Testing a local energy checked on a grid for a quartic-plus-octic potential in three dimensions

(a) A particle in three dimensions has H = −∇² + V with V = r⁸/2 + 4r⁴ (ħ²/2m = 1). E₀ is its lowest energy. The ground state has no node, so work among radial states. Here ∇²ψ = ψ″ + 2ψ′/r, with weight r². Let C be the least value of Hξ/ξ at r = 1, 2 and 3, where ξ > 0 has −ξ′/ξ = 3r³/2. Prove or refute the claim E₀ ≥ C.
(b) A particle in three dimensions has H = −∇² + V with V = r⁸/2 + 4r⁴ (ħ²/2m = 1). E₀ is its lowest energy with angular momentum ℓ = 1. Writing ψ = rYf(r), with Y a spherical harmonic, makes f a radial function in 5 dimensions, with ∇²f = f″ + 4f′/r and weight r⁴. Let C be the least value of Hξ/ξ at r = 1, 2 and 3, where ξ > 0 stands for f and has −ξ′/ξ = 3r³/2 + r. Prove or refute the claim E₀ ≥ C.

Bounds are rounded outwards (lower ones down, upper ones up). Gaps and percentages come from the rounded numbers as printed.

(a) The local energy is r⁸/2 + 4r⁴ + 15r²/2 − 9r⁶/4, with the values
  r = 1: 1/2 − 9/4 + 4 + 15/2 = 39/4
  r = 2: 128 − 144 + 64 + 30 = 78
  r = 3: 6561/2 − 6561/4 + 324 + 135/2 = 8127/4
so C = 39/4 = 9.75. But as r → 0 it tends to 0, which is lower, so Barta's inequality with ξ does not give C.

The state ψ = e^(−ar²/2) has ⟨rⁿ⁺²⟩/⟨rⁿ⟩ = (n + 3)/(2a), and kinetic energy 3a/2. So ⟨H⟩ = 3a/2 + 945/(32a⁴) + 15/a², which has a minimum near a = 3.05, and a = 3 gives E₀ ≤ 9/2 + 35/96 + 5/3 = 209/32 < 6.532. That is less than C, so the claim is false.

A valid lower bound. For real W(r), integrating ‖ψ′ + Wψ‖² by parts gives H = A†A + U, with A = d/dr + W and U = V + div W − W², where div W = W′ + 2W/r (it is enough to treat ψ that vanish near r = 0). As A†A ≥ 0, E₀ ≥ inf U, and a number lies under U if the difference can be written with no negative term. With W = br³ + ar, U = r⁸/2 − b²r⁶ + (4 − 2ab)r⁴ + (5b − a²)r² + 3a, and inf U is largest near a = 2.10 and b = 0.893. For W = 7r³/8 + 21r/10,
  div W = 35r²/8 + 63/10 and W² = 49r⁶/64 + 147r⁴/40 + 441r²/100
  U = r⁸/2 − 49r⁶/64 + 13r⁴/40 − 7r²/200 + 63/10
  U − 157/25 = (r² − 4/5)²(r⁴/2 + 3r²/128 + 1/32) + 7r⁶/640 + 9r⁴/800 ≥ 0
so E₀ ≥ 157/25 = 6.28.

So 6.280 ≤ E₀ ≤ 6.532, a gap of 4.0% of the zero-point energy. Numerically (uncertified) E₀ ≈ 6.3639. On the same scale the lower bound misses it by 1.3%, and the upper by 2.6%. C = 9.75 lies above the numerical E₀ by 53% of that scale.

(b) The local energy is r⁸/2 + 4r⁴ + (21r²/2 + 5) − (9r⁶/4 + 3r⁴ + r²) = r⁸/2 − 9r⁶/4 + r⁴ + 19r²/2 + 5, with the values
  r = 1: 1/2 − 9/4 + 1 + 19/2 + 5 = 55/4
  r = 2: 128 − 144 + 16 + 38 + 5 = 43
  r = 3: 6561/2 − 6561/4 + 81 + 171/2 + 5 = 7247/4
so C = 55/4 = 13.75. But as r → 0 it tends to 5, which is lower, so Barta's inequality with ξ does not give C.

The state f = e^(−ar²/2) has ⟨rⁿ⁺²⟩/⟨rⁿ⟩ = (n + 5)/(2a), and kinetic energy 5a/2. So ⟨H⟩ = 5a/2 + 3465/(32a⁴) + 35/a², which has a minimum near a = 3.48, and a = 7/2 gives E₀ ≤ 35/4 + 495/686 + 20/7 = 16915/1372 < 12.33. That is less than C, so the claim is false.

A valid lower bound. For real W(r), integrating ‖f′ + Wf‖² by parts gives H = A†A + U, with A = d/dr + W and U = V + div W − W², where div W = W′ + 4W/r (it is enough to treat f that vanish near r = 0). With W = br³ + ar, U = r⁸/2 − b²r⁶ + (4 − 2ab)r⁴ + (7b − a²)r² + 5a, and inf U is largest near a = 2.38 and b = 0.862. For W = 43r³/50 + 119r/50,
  div W = 301r²/50 + 119/10 and W² = 1849r⁶/2500 + 5117r⁴/1250 + 14161r²/2500
  U = r⁸/2 − 1849r⁶/2500 − 117r⁴/1250 + 889r²/2500 + 119/10
  U − 119/10 = r²(r² − 1)²(r²/2 + 161/800) + (1183/20000)r²(r² − 21/13)² ≥ 0
so E₀ ≥ 119/10 = 11.9.

So 11.90 ≤ E₀ ≤ 12.33, a gap of 3.6% of the height above the bottom of the well. Numerically (uncertified) E₀ ≈ 12.072. On the same scale the lower bound misses it by 1.4%, and the upper by 2.1%. C = 13.75 lies above the numerical E₀ by 14% of that scale.